Choosing moments to bound the energy of 1,3,5-trimethylenebenzene in the Pariser–Parr–Pople model

The molecule is C₉H₉, with the SMILES [CH2]c1cc([CH2])cc([CH2])c1. Its nine carbons, numbered in that order, have one π orbital each, and the nine bonds are 1–2–3–4–5, 6–7–8, 2–9, 4–6 and 7–9. The Hamiltonian is H = −t Σ hᵢⱼ + U Σ nᵢ↑nᵢ↓ + Σ Vᵢⱼ(nᵢ − 1)(nⱼ − 1), where hᵢⱼ = Σσ (c†ᵢσ cⱼσ + h.c.) hops along a bond. Here t = 2.4 eV and U = 8 eV. The geometry is idealized as flat, with bonds of 1.4 Å, regular rings and radial bonds from the rings. The last sum has each pair of atoms once. At r Å apart, Vᵢⱼ is the screened form U/(2√(1 + 0.6117r²)) rounded to 0.01 eV, which at the shortest distances gives 2.70 eV at 1.40 Å, 1.87 eV at 2.42 Å and 1.66 eV at 2.80 Å.

E₀ is the lowest energy of this finite lattice model with nine π electrons. Which of 10 families of constraints raise a lower bound on it most cheaply?

Bounds are rounded outwards (lower ones down, upper ones up), and in the table of candidates, shares between 1.5% and 2% are rounded down. Unless stated otherwise, gaps and percentages come from the printed numbers.

The Hückel levels are ±5.367, ±3.394 (twice) and 0 (three times) eV, so nine free electrons leave an open shell, with three in the three orbitals at 0 eV, at a total of −24.31 eV. With the interaction, the best determinant found, with Sᶻ = 3/2, gives E₀ ≤ −14.883 eV, and a Lanczos vector of spin 3/2 over 15,876 determinants gives E₀ ≤ −15.806 eV. Their difference, 0.923 eV, serves as the correlation energy.

A ground state chosen with total Sᶻ = ½ makes the matrix ⟨A†B⟩ positive semidefinite for A, B in any list of operators, and has ⟨A†(Σnᵢ − 9)⟩ = ⟨A†(Sᶻ − ½)⟩ = 0, so the least ⟨H⟩ under these conditions is a lower bound. The first list has 1, cᵢσ, nᵢ, nᵢ↑nᵢ↓, cᵢ↑cᵢ↓, the spins Sᵢ and their adjoints. Averaging over particle–hole conjugation and the six permutations of the atoms that preserve H leaves 75 unknown moments, and the bound is −24.310 eV, which up to rounding is no better than dropping the interaction. No state has the optimal moments found. They make atom 2 empty, single and double with probabilities p₀ = 0.000, p₁ = 1.000 and p₂ = 0.000, for which Cauchy–Schwarz limits √(⟨h₁₂⟩² + ⟨h₂₃⟩² + ⟨h₂₉⟩²) to √(8p₁)(√p₀ + √p₂) = 0.00, yet they have √(1.241² + 1.068² + 1.068²) = 1.95.

At atom 2 the equations of motion are
  [c₂↑, H] = −2.4c₁↑ − 2.4c₃↑ − 2.4c₉↑ + 8n₂↓c₂↑ + φc₂↑,
  [n₂↓c₂↑, H] = 8n₂↓c₂↑ + φn₂↓c₂↑ − 2.4(n₂↓c₁↑ − S⁻₂c₁↓ + c†₁↓c₂↑c₂↓) − 2.4(n₂↓c₃↑ − S⁻₂c₃↓ + c†₃↓c₂↑c₂↓) − 2.4(n₂↓c₉↑ − S⁻₂c₉↓ + c†₉↓c₂↑c₂↓),
where φ = 2.7(n₁ − 1) + 2.7(n₃ − 1) + 2.7(n₉ − 1) + 1.87(n₄ − 1) + … is the potential of the other atoms.
They suggest some of these 10 candidates, each taken together with adjoints, spin-rotated images and i ↔ j:
- Hubbard operators: nᵢ↓cᵢ↑ on the 9 atoms
- bond hops: c†ᵢσ cⱼσ′ on the 9 bonds
- spin-dressed electrons: Sᶻᵢcⱼ↑ + S⁻ᵢcⱼ↓ on the 9 bonds
- charge-dressed electrons: nᵢcⱼ↑ on the 9 bonds
- pair-dressed holes: c†ⱼ↓cᵢ↑cᵢ↓ on the 9 bonds
- exchange operators: Sᵢ·Sⱼ on the 9 bonds
- spin twists: Sᵢ×Sⱼ on the 9 bonds
- distant hops: c†ᵢσ cₖσ′ on the 12 pairs i, k two bonds apart
- distant pairs: cᵢσ cₖσ′ on the 12 pairs i, k two bonds apart
- three-site density matrices: ρ ⪰ 0 on the 12 connected triples

Each round tries every candidate left. The table gives the share of the remaining gap that it closes, and in brackets the moments that it adds. Of those that close at least 2% and a third of the round's largest share, the best per added moment is kept. A row ends when its family is kept. We stop after six rounds. Figures for sets whose bounds aren't printed use unrounded values.

candidate | round 1 | round 2 | round 3 | round 4 | round 5 | round 6
Hubbard operators | 73% (24)
bond hops | 74% (90) | 27% (86) | 44% (75)
spin-dressed electrons | 0% (59) | 47% (75)
charge-dressed electrons | 50% (55) | 30% (71) | 42% (104) | 25% (97)
pair-dressed holes | 39% (52) | 5% (70) | 3% (107) | 20% (101) | 12% (133) | 9% (110)
exchange operators | 0% (30) | 0% (30) | 0% (30) | 1% (38) | 0.4% (38) | 0% (27)
spin twists | 0% (30) | 0% (30) | 1% (27) | 3% (47) | 1.9% (47) | <0.1% (33)
distant hops | 1% (130) | 0.4% (126) | 7% (116) | 20% (168) | 19% (160) | 13% (156)
distant pairs | 1% (63) | 0% (59) | 5% (59) | 0.5% (47) | 1.5% (47) | 0% (47)
three-site density matrices | 55% (205) | 23% (192) | 36% (163) | 33% (146) | 25% (127)

round | added | moments | largest block | seconds for the kept set | E₀ ≥ | gap/correlation energy
1 | Hubbard operators | 99 | 12 | 0.06 | −18.061 | 244%
2 | spin-dressed electrons | 174 | 22 | 0.1 | −17.008 | 130%
3 | bond hops | 249 | 22 | 0.3 | −16.477 | 73%
4 | charge-dressed electrons | 346 | 32 | 0.8 | −16.306 | 54%
5 | three-site density matrices | 473 | 32 | 1.0 | −16.179 | 40%
6 | distant hops | 629 | 34 | 1.8 | −16.130 | 35%

The spin-dressed electrons work together with the Hubbard operators: they raise the bound by under 0.001 eV in round 1, but by 1.053 eV in round 2. Once the Hubbard operators are in, the gain from bond hops falls from 6.284 eV to 0.617 eV. Leaving one family out of the final set multiplies its gap by 1.32 (Hubbard operators), 2.3 (spin-dressed electrons), 1.38 (bond hops), 1.17 (charge-dressed electrons), 1.25 (three-site density matrices) and 1.15 (distant hops).

Here are some uncertified moments of the optima found, beside the symmetry-averaged trial state's. Spin correlations are left out where the energy needn't fix them yet.

moment | round 1 | round 2 | round 6 | trial state
⟨n₁↑n₁↓⟩ | 0.065 | 0.080 | 0.083 | 0.086
⟨n₂↑n₂↓⟩ | 0.179 | 0.180 | 0.177 | 0.183
⟨n₃↑n₃↓⟩ | 0.114 | 0.138 | 0.136 | 0.141
⟨h₁₂⟩ | 1.146 | 1.063 | 1.063 | 1.091
⟨h₂₃⟩ | 1.042 | 1.056 | 1.034 | 1.019
⟨S₁·S₂⟩ | – | −0.236 | −0.234 | −0.242
⟨S₂·S₃⟩ | – | −0.208 | −0.200 | −0.191

The mean occupations per one-electron orbital, each rounded on its own, are:

level | round 1 | round 2 | round 6 | trial state
−5.367 | 1.979 | 1.956 | 1.949 | 1.951
−3.394 | 1.939 | 1.927 | 1.910 | 1.907
0.000 | 1.000 | 1.000 | 1.000 | 1.000
3.394 | 0.061 | 0.073 | 0.090 | 0.092
5.367 | 0.021 | 0.044 | 0.051 | 0.049

With the multipliers checked in interval arithmetic, the families kept give −16.130 ≤ E₀ ≤ −15.806 eV. For the plain Hubbard model on the same graph, in units of t, here is the bracket with the first list and Hubbard operators, and the share of it that one more family closes.

model | Hubbard, U = 1t | Hubbard, U = 2t | Hubbard, U = 4t
E₀ ≤ | −8.401 | −6.946 | −4.827
E₀ ≥ | −8.728 | −7.544 | −5.758
bond hops | 0% | 1% | 4%
spin-dressed electrons | 73% | 68% | 63%
charge-dressed electrons | 9% | 13% | 18%
pair-dressed holes | 8% | 6% | 5%
exchange operators | 0% | 0% | 0%
spin twists | 0% | 0% | 0%
distant hops | 0% | 0% | 0%
distant pairs | 0% | 0% | 0%
three-site density matrices | 16% | 17% | 20%